Temple's inequality for a three-term power-law potential in three dimensions

(a) A particle in three dimensions has H = −∇² + V with V = 4r² − 2r − 1/r (ħ²/2m = 1). E₀ is its lowest energy. Enclose E₀ from the mean and variance of H in simple states, with a proved bound on the next level.
(b) As in (a), with V = 4r² − 2r − 2/r.
(c) As in (a), with V = 4r² − 2r − 16/r.

Bounds are rounded outwards (lower ones down, upper ones up), ρ is rounded down, and energy variances are rounded up. Gaps and percentages come from the rounded numbers as printed.

(a) The ground state has no node, so work among radial states. Here ∇²ψ = ψ″ + 2ψ′/r, with weight r².

Let E₁ be the next level in this sector. The isotonic potential V₀ = 81r²/25 − 4/(25r²) has levels eₙ = (9/5)(4n + 13/5). Since
  r²(V − V₀ + 11/5) = 19r⁴/25 − 2r³ + 11r²/5 − r + 4/25 = (r − 1/2)²[(19/25)(r − 31/38)² + 29/570] + (16/75)(r − 5/16)² ≥ 0
min–max gives E₁ ≥ 297/25 − 11/5 = 242/25.

If E₁ ≥ ρ, then (H − E₀)(H − ρ) ≥ 0, so a state of mean energy η < ρ and variance σ² gives Temple's bounds η − σ²/(ρ − η) ≤ E₀ ≤ η. Take ρ = 19/2.

For ψ = φ = e^(−5r/3), (H + 25/9)ψ = (4r² − 2r + 7/(3r))φ. Averaging over the normalized φ², ⟨rⁿ⁺¹⟩/⟨rⁿ⟩ = 3(n + 3)/10, so ⟨1/r²⟩ = 50/9, ⟨1/r⟩ = 5/3, ⟨r⟩ = 9/10, ⟨r²⟩ = 27/25, ⟨r³⟩ = 81/50 and ⟨r⁴⟩ = 729/250. Then
  (ψ, (H + 25/9)ψ) = ⟨4r² − 2r + 7/(3r)⟩ = 108/25 − 9/5 + 35/9 = 1442/225
  ‖(H + 25/9)ψ‖² = ⟨16r⁴ − 16r³ + 4r² + 56r/3 − 28/3 + 49/(9r²)⟩ = 5832/125 − 648/25 + 108/25 + 84/5 − 28/3 + 2450/81 = 635542/10125
so η = −25/9 + 1442/225 = 817/225 and σ² = 635542/10125 − (1442/225)² < 21.7. Thus E₀ ≥ 817/225 − 21.7/(19/2 − 817/225) > −0.07.

For ψ = (1 + 3r)φ with φ = e^(−3r), (H − 3)ψ = (12r³ − 2r² − 38r + 21 − 1/r)φ. Averaging over the normalized φ², ⟨rⁿ⁺¹⟩/⟨rⁿ⟩ = (n + 3)/6, so ⟨1/r²⟩ = 18, ⟨1/r⟩ = 3, ⟨r⟩ = 1/2, ⟨r²⟩ = 1/3, ⟨r³⟩ = 5/18, ⟨r⁴⟩ = 5/18, ⟨r⁵⟩ = 35/108 and ⟨r⁶⟩ = 35/81. Then
  ‖ψ‖² = ⟨9r² + 6r + 1⟩ = 3 + 3 + 1 = 7
  (ψ, (H − 3)ψ) = ⟨36r⁴ + 6r³ − 116r² + 25r + 18 − 1/r⟩ = 10 + 5/3 − 116/3 + 25/2 + 18 − 3 = 1/2
  ‖(H − 3)ψ‖² = ⟨144r⁶ − 48r⁵ − 908r⁴ + 656r³ + 1336r² − 1592r + 517 − 42/r + 1/r²⟩ = 560/9 − 140/9 − 2270/9 + 1640/9 + 1336/3 − 796 + 517 − 126 + 18 = 35
so η = 3 + (1/2)/7 = 43/14 and σ² = 35/7 − (1/14)² = 979/196. Thus E₀ ≥ 43/14 − (979/196)/(19/2 − 43/14) = 413/180 > 2.29.

So 2.29 ≤ E₀ ≤ 3.08, a gap of 26% of the kinetic energy (3.02). Numerically (uncertified) E₀ ≈ 2.792. On the same scale the lower bounds −0.07 and 2.29 miss it by 95% and 17%, and the upper bounds 3.64 and 3.08 by 28% and 9.5%. With the numerical E₁ ≈ 10.25 for ρ, the last state would give about 2.376 (uncertified).

(b) The isotonic potential V₀ = 225r²/64 − 15/(64r²) has levels eₙ = (15/8)(4n + 9/4). Since
  r²(V − V₀ + 24/5) = 31r⁴/64 − 2r³ + 24r²/5 − 2r + 15/64 = (r − 1/4)²[(31/64)(r − 64/31)² + 209/124] + 31r³/128 + 101r²/5120 ≥ 0
min–max gives E₁ ≥ 375/32 − 24/5 = 1107/160.

Take ρ = 27/4.

For ψ = φ = e^(−2r), (H + 4)ψ = (4r² − 2r + 2/r)φ. Averaging over the normalized φ², ⟨rⁿ⁺¹⟩/⟨rⁿ⟩ = (n + 3)/4, so ⟨1/r²⟩ = 8, ⟨1/r⟩ = 2, ⟨r⟩ = 3/4, ⟨r²⟩ = 3/4, ⟨r³⟩ = 15/16 and ⟨r⁴⟩ = 45/32. Then
  (ψ, (H + 4)ψ) = ⟨4r² − 2r + 2/r⟩ = 3 − 3/2 + 4 = 11/2
  ‖(H + 4)ψ‖² = ⟨16r⁴ − 16r³ + 4r² + 16r − 8 + 4/r²⟩ = 45/2 − 15 + 3 + 12 − 8 + 32 = 93/2
so η = −4 + 11/2 = 3/2 and σ² = 93/2 − (11/2)² = 65/4. Thus E₀ ≥ 3/2 − (65/4)/(27/4 − 3/2) = −67/42 > −1.60.

For ψ = (1 + 2r)φ with φ = e^(−3r), (H − 1)ψ = (8r³ − 22r + 10)φ. Averaging over the normalized φ², ⟨rⁿ⁺¹⟩/⟨rⁿ⟩ = (n + 3)/6, so ⟨r⟩ = 1/2, ⟨r²⟩ = 1/3, ⟨r³⟩ = 5/18, ⟨r⁴⟩ = 5/18 and ⟨r⁶⟩ = 35/81. Then
  ‖ψ‖² = ⟨4r² + 4r + 1⟩ = 4/3 + 2 + 1 = 13/3
  (ψ, (H − 1)ψ) = ⟨16r⁴ + 8r³ − 44r² − 2r + 10⟩ = 40/9 + 20/9 − 44/3 − 1 + 10 = 1
  ‖(H − 1)ψ‖² = ⟨64r⁶ − 352r⁴ + 160r³ + 484r² − 440r + 100⟩ = 2240/81 − 880/9 + 400/9 + 484/3 − 220 + 100 = 1268/81
so η = 1 + 1/(13/3) = 16/13 and σ² = (1268/81)/(13/3) − (3/13)² < 3.56. Thus E₀ ≥ 16/13 − 3.56/(27/4 − 16/13) = 54636/93275 > 0.58.

So 0.58 ≤ E₀ ≤ 1.24, a gap of 18% of the kinetic energy (3.66). Numerically (uncertified) E₀ ≈ 1.051. On the same scale the lower bounds −1.60 and 0.58 miss it by 72% and 13%, and the upper bounds 1.50 and 1.24 by 12% and 5.2%. With the numerical E₁ ≈ 8.886 for ρ, the last state would give about 0.766 (uncertified).

(c) The Coulomb potential V₀ = −16/r has levels eₙ = −64/(n + 1)². Since
  V − V₀ + 1/4 = 4r² − 2r + 1/4 = 4(r − 1/4)² ≥ 0
min–max gives E₁ ≥ −16 − 1/4 = −65/4.

Take ρ = −65/4.

For ψ = φ = e^(−8r), (H + 64)ψ = (4r² − 2r)φ. Averaging over the normalized φ², ⟨rⁿ⁺¹⟩/⟨rⁿ⟩ = (n + 3)/16, so ⟨r⟩ = 3/16, ⟨r²⟩ = 3/64, ⟨r³⟩ = 15/1024 and ⟨r⁴⟩ = 45/8192. Then
  (ψ, (H + 64)ψ) = ⟨4r² − 2r⟩ = 3/16 − 3/8 = −3/16
  ‖(H + 64)ψ‖² = ⟨16r⁴ − 16r³ + 4r²⟩ = 45/512 − 15/64 + 3/16 = 21/512
so η = −64 − 3/16 = −1027/16 and σ² = 21/512 − (3/16)² = 3/512. Thus E₀ ≥ −1027/16 − (3/512)/(−65/4 + 1027/16) > −64.187623.

So −64.187623 ≤ E₀ ≤ −64.187500, a gap of 0.00019% of the kinetic energy (64.0). Numerically (uncertified) E₀ ≈ −64.1875677. On the same scale the lower bound misses it by under 0.0001%, and the upper by 0.00011%. With the numerical E₁ ≈ −15.04 for ρ, this state would give about −64.1876192 (uncertified).